Casimir inequalities for the spin-½ Heisenberg para-phenylene chain

Each cell n ∈ ℤ has spins aₙ, bₙ, cₙ, dₙ, fₙ and gₙ of length ½ (ħ = 1), and

H = Σₙ [2 (aₙ·bₙ + aₙ·cₙ + bₙ·dₙ + cₙ·fₙ + dₙ·gₙ + fₙ·gₙ) + gₙ·aₙ₊₁].

Bound the ground-state energy per cell, e, in exact rationals by adding angular momenta.

Bounds and percentage ranges are rounded outwards (lower ends down, upper ends up), but a fraction's decimal after ≈ is rounded to the nearest. The gap and percentages come from the printed bounds.

Averaged over n, let x = ⟨aₙ·bₙ + aₙ·cₙ + dₙ·gₙ + fₙ·gₙ⟩/4, y = ⟨bₙ·dₙ + cₙ·fₙ⟩/2 and z = ⟨gₙ·aₙ₊₁⟩, so that e = 8x + 4y + z. A block here is two groups of spins, with one coupling inside each and one between them. The pairs in a group of total length A add up to [A(A + 1) − Σs(s + 1)]/2, and groups of lengths A ≥ B have a scalar product in [−B(A + 1), AB]. A block's lowest level, averaged over its images under the lattice's symmetries, is a linear inequality on the means, and a linear program combines these.

Single bonds give x ≥ −3/4, y ≥ −3/4 and z ≥ −3/4, so e ≥ −6 − 3 − 3/4 = −39/4 = −9.75.

Blocks of three spins:
- a₁·(b₁ + c₁) ≥ −½×(1 + 1), so x ≥ −1/2 (the last optimum had −3/4).
- b₁·(a₁ + d₁) ≥ −½×(1 + 1), so x + y ≥ −1 (was −3/2).
- g₁·(f₁ + a₂) ≥ −½×(1 + 1), so x + z ≥ −1 (was −3/2).
Then e = 3x + 4(x + y) + (x + z) ≥ −3/2 − 4 − 1 = −13/2 = −6.5. An optimal point is x = −1/2, y = −1/2, z = −1/2.

Blocks of four spins:
- g₁·(d₁ + f₁ + a₂) ≥ −½×(3/2 + 1), so 2x + z ≥ −5/4 (was −3/2).
Then e = 2x + 4(x + y) + (2x + z) ≥ −1 − 4 − 5/4 = −25/4 = −6.25. An optimal point is x = −1/2, y = −1/2, z = −1/4. Such blocks of five or six gain nothing in x, y and z alone.

All two-group blocks of up to six among seven consecutive spins (ordered a₁, b₁, c₁, d₁, f₁, g₁, a₂, …), with 14 unknowns, stay at −25/4.

From above, take products of blocks in which two groups at full length are coupled to their least total spin. The projection theorem gives the moments, and a bond between blocks has their product. Periods of 1 and 2 cells were searched.
- Single spins, repeated every cell: point a₁, d₁, f₁ up and b₁, c₁, g₁ down. Then x = −1/4, y = −1/4 and z = −1/4, so e ≤ −13/4 = −3.25.
- Pairs, repeated every cell: couple a₁ with c₁ to a singlet, so that ⟨a₁·c₁⟩ = −3/4; likewise b₁ with d₁; likewise f₁ with g₁. Then x = (2×0 − 2×3/4)/4 = −3/8, y = (−3/4 + 0)/2 = −3/8 and z = 0, so e ≤ −9/2 = −4.5.
- Up to five spins, repeated every cell: couple a₁ + d₁ (spin 1) with b₁ to total spin ½, pointing up, so that, for example, ⟨a₁·b₁⟩ = −1/2, ⟨aᶻ₁⟩ = 1/3 and ⟨bᶻ₁⟩ = −1/6; likewise c₁ + g₁ with f₁, pointing down. Then x = (−2×1/2 − 2×1/9)/4 = −11/36, y = −1/2 and z = −1/9, so e ≤ −41/9 ≈ −4.5556.

Numerically, weighted clusters of 13 spins certify e ≥ −5.6577 (0.3 s for the best cluster tried), and a matrix-product state of bond dimension 32 certifies e ≤ −5.6530 (0.9 s). The gap between the rational bounds −25/4 and −41/9 is 1.694, about 30% of |e| ≈ 5.6530. By the numerical bounds, the rational lower bound's own error is 34 to 36% of that gap.

The matrix-product state has x = −0.459, y = −0.470 and z = −0.100 (uncertified). Its excess over −25/4 is the sum of each inequality's slack times its multiplier:

inequality | slack | multiplier | product
x ≥ −1/2 | 0.041 | 2 | 0.082
x + y ≥ −1 | 0.071 | 4 | 0.284
2x + z ≥ −5/4 | 0.232 | 1 | 0.232

These products, from the rounded means, add up to 0.598.

With coupling J on the z bonds, e = 8x + 4y + Jz. The inequalities above give:

J | optimal x, y, z | e ≥
0 to 2 | −1/2, −1/2, −1/4 | −6 − (1/4)J
2 to 8 | −1/4, −3/4, −3/4 | −5 − (3/4)J